Ising network of six spins with a mode that reaches two spins

With Pauli matrices X, Y, Z, and no cut-off on the quanta, whose energy is the unit,
H = h + a†a + gV(a + a†), g = 0.4,
h = 0.5(X₁ + X₂ + X₃ + X₄ + X₅ + X₆) + Z₁Z₂ + Z₁Z₅ + Z₂Z₃ + Z₂Z₆ + Z₃Z₄ + Z₄Z₅ + Z₄Z₆,
V = Z₅ + Z₆.
Enclose the lowest energy E.

Bounds are rounded outwards (lower ones down, upper ones up). Gaps come from the printed numbers.

h has the lowest level −6.03323. With |A|² = A†A, dropping |a + gV|² leaves h − 0.16V² ≥ −6.545, where
V² = 2 + 2Z₅Z₆.
The bound ignores the commutators
C = [h, V] = −i(Y₅ + Y₆),
D = [V, C] = −2(X₅ + X₆),
C†C = 2 + 2Y₅Y₆.

Eigenstates have ⟨[H, Va]⟩ = ⟨(C − V)a − gV²⟩ = 0. Adding cg times this and its adjoint turns the square into |a + g(1 − c)V − gcC|², and leaves h − g²[(1 + c²)V² − c(1 − c)D + c²C†C]. Its lowest level, a lower bound on E for any c, is at least −6.538 at c = 0.03, −6.534 at 0.05, −6.530 at 0.1, −6.532 at 0.15 and −6.539 at 0.2 (near the best of eleven values tried, 20 ms in all). For c = 0.1 the operator is
h − 0.1616V² + 0.0144D − 0.0016C†C = −0.3264 + 0.5(X₁ + X₂ + X₃ + X₄) + 0.4712(X₅ + X₆) + Z₁Z₂ + Z₁Z₅ + Z₂Z₃ + Z₂Z₆ + Z₃Z₄ + Z₄Z₅ + Z₄Z₆ − 0.0032Y₅Y₆ − 0.3232Z₅Z₆.

The adiabatic bound works with the coordinate q = (a + a†)/2 instead. The zero-point energy of an oscillator of frequency κ gives a†a ≥ (1 − κ²)q² − (1 − κ)/2, and what is left can be minimized at each q. The lowest level of h + 0.8qV is concave in q, so it lies above its chords, and its slope is at most 1.6 in size. At q = 0, ±0.2, …, ±1 it is at least −6.034, −6.258, −6.529, −6.818, −7.116, −7.419. With κ = 0.35 the worst piece is −5.904 − 1.515q + 0.8775q² − 0.325, at q ≈ 0.863, so E ≥ −6.883. A finer and wider grid gives −6.882 at κ = 0.35, and a coherent state at q = 0.75 gives E ≤ −6.477.

Ritz gives −6.351 with 1 quantum, −6.460 with 2, −6.4984 with 4 and −6.4997240 with 8. From below, E ≥ x if every 64×64 pivot Fₙ = h + n − x − (n + 1)g²VFₙ₊₁⁻¹V is positive, where a completed square shows Fₙ ≥ n/2 for large n. With that and Ritz at 16 quanta, E is in [−6.4997242, −6.4997241] (0.1 s). Relative to the shift from h's level (≈ 0.466) the gaps are 9.7% (square), 6.5% (commutator) and 82% (adiabatic).

uncertified means | h | V² | D | C†C
lowest level at c = 0 | −5.99 | 3.49 | 1.65 | 1.92
at c = 0.1 | −5.98 | 3.54 | 1.57 | 1.92
Ritz state, with ⟨a†a⟩ ≈ 0.53 | −5.94 | 3.63 | 1.36 | 1.98

As g varies, with the lower bounds on the left:
g | square | commutator (c) | adiabatic (κ) | E | coherent state
0.1 | −6.062 | −6.060 (0.15) | −6.170 (0.85) | [−6.057, −6.056] | −6.038
0.2 | −6.150 | −6.144 (0.15) | −6.358 (0.65) | [−6.132, −6.131] | −6.103
0.3 | −6.307 | −6.297 (0.15) | −6.592 (0.5) | [−6.274, −6.273] | −6.244
0.4 | −6.545 | −6.530 (0.1) | −6.882 (0.35) | [−6.500, −6.499] | −6.477
0.6 | −7.277 | −7.261 (0.1) | −7.678 (0.15) | [−7.230, −7.229] | −7.220
0.8 | −8.354 | −8.339 (0.05) | −8.786 (0.1) | [−8.314, −8.313] | −8.309